Temple and Lehmann bounds for a Woods–Saxon well in the s wave

In the continuum in three dimensions, H = −21∇² + V(r), in MeV and fm, with V(r) = −50/(1 + e^((r − 5.5)/0.8)). Bound the lowest level E with ℓ = 0, using N-term polynomials in r times r e^(−0.6r) or in r² times r e^(−0.09r²) as reduced radial functions. Errors are relative to the binding energy.

Bounds are rounded outwards (lower ones down, upper ones up), and Temple's parameter ρ is rounded down. Errors and the gap come from the printed numbers.

Temple's bound, E ≥ ⟨H⟩ − σ²/(ρ − ⟨H⟩) with σ² = ⟨H²⟩ − ⟨H⟩², follows from (H − E)(H − ρ) ≥ 0. It needs a ρ above ⟨H⟩ and no higher than the rest of this sector's spectrum. Interval arithmetic shows V ≥ −0.52 − 60.2154 sech²(0.15r). That Pöschl–Teller potential, a constant plus 21[α²s(s − 1)/sinh²(αr) − α²b(b + 1) sech²(αr)] with α = 0.15, s = 1 and b = 10.8, adds 21[−α²(b − s − 2n)²] to that constant for n nodes. It therefore has its second level at −0.52 + 21[−(0.15·7.8)²] ≈ −29.27, so take ρ = −29.3. For reference, node counting gives −41.3100644 < E < −41.3100643. The tables give the N-term Ritz upper bound, that state's variance and Temple bound, and Lehmann's lower bound. Brackets give errors from the middle of the node count's interval.

For u = r e^(−0.6r), Hu/u = 25.2/r − 7.56 − 50/(1 + e^(1.25r − 6.875)). ⟨1/r⟩ = 3/5 = 0.6 and ⟨1/(1 + e^(1.25r − 6.875))⟩ ≈ 0.923225, so ⟨H⟩ ≈ −38.60125. The square is 635.04/r² − 381.024/r + 57.1536 − 2520/(r(1 + e^(1.25r − 6.875))) + 756/(1 + e^(1.25r − 6.875)) + 2500/(1 + e^(1.25r − 6.875))², so ⟨H²⟩ ≈ 457.23 − 228.61 + 57.15 − 1467.05 + 697.96 + 2195.16 ≈ 1711.84 and σ² ≈ 221.78. Temple subtracts 221.78/9.3012 ≈ 23.84.
With u normalized and ru added, the matrices of 1, H and H² are S ≈ [[1, 2.5], [2.5, 8.33333]], H ≈ [[−38.6012, −99.2965], [−99.2965, −286.084]] and G ≈ [[1711.84, 3900.33], [3900.33, 11551.6]]. From the unrounded entries, Ritz's equation is λ² + 53.4136λ + 568.029 ≈ 0. Lehmann's bound, the best Temple bound in the span, is the root below ρ of det(G − ρH − λ(H − ρS)), here λ² − 7.63634λ − 2976.44 ≈ 0.
N | Ritz | its σ² | its Temple bound | Lehmann
1 | −38.6 (6.6%) | 222 | −62.5 (51%) | −62.5 (51%)
2 | −38.75 (6.2%) | 164.9 | −56.2 (36%) | −50.9 (23%)
3 | −40.79 (1.3%) | 31.7 | −43.6 (5.5%) | −42.8 (3.6%)
4 | −40.97 (0.82%) | 62.9 | −46.4 (12%) | −42.7 (3.4%)
6 | −41.234 (0.18%) | 6.44 | −41.78 (1.1%) | −41.61 (0.73%)
8 | −41.266 (0.11%) | 10.9 | −42.18 (2.1%) | −41.52 (0.51%)
At N = 8 (2.3 s), the Ritz state's innermost 1% of probability carries 72% of σ², and its outermost 1% carries 10%.

For u = r e^(−0.09r²), Hu/u = 11.34 − 0.6804r² − 50/(1 + e^(1.25r − 6.875)). ⟨r²⟩ = 25/3 ≈ 8.3333333333 and ⟨1/(1 + e^(1.25r − 6.875))⟩ ≈ 0.93773280302, so ⟨H⟩ ≈ −41.2166402. The square is 128.5956 − 15.431472r² + 0.46294416r⁴ − 1134/(1 + e^(1.25r − 6.875)) + 68.04r²/(1 + e^(1.25r − 6.875)) + 2500/(1 + e^(1.25r − 6.875))², so ⟨H²⟩ ≈ 128.59560 − 128.59560 + 53.58150 − 1063.38900 + 487.84318 + 2224.25127 ≈ 1702.28695 and σ² ≈ 3.47552. Temple subtracts 3.47552/11.9166 ≈ 0.2917.
Adding r²u gives S ≈ [[1, 8.33333], [8.33333, 115.741]], H ≈ [[−41.2166, −342.747], [−342.747, −3909.9]] and G ≈ [[1702.29, 14181.2], [14181.2, 143263]]. From the unrounded entries, Ritz's equation is λ² + 64.10650λ + 943.4316 ≈ 0. Lehmann's is λ² + 61.45594λ + 828.6106 ≈ 0.
N | Ritz | its σ² | its Temple bound | Lehmann
1 | −41.216 (0.23%) | 3.48 | −41.51 (0.48%) | −41.51 (0.48%)
2 | −41.217 (0.23%) | 3.39 | −41.51 (0.48%) | −41.48 (0.41%)
3 | −41.29306 (0.041%) | 0.9230 | −41.371 (0.15%) | −41.370 (0.15%)
4 | −41.30859 (0.0036%) | 0.127 | −41.3192 (0.022%) | −41.3190 (0.022%)
6 | −41.30950 (0.0014%) | 0.0530 | −41.3140 (0.0095%) | −41.3138 (0.0090%)
8 | −41.310031 (0.000081%) | 0.00497 | −41.31045 (0.00093%) | −41.31045 (0.00093%)
At N = 8 (2.0 s), the Ritz state's innermost 1% of probability carries 6% of σ², and its outermost 1% carries 31%. The node count's ρ = −23.7 would take Lehmann's bound to −41.31029 (0.00055%).

With ρ = −29.3, the tables give at best −41.31045 ≤ E ≤ −41.310031, a gap of 0.0010%.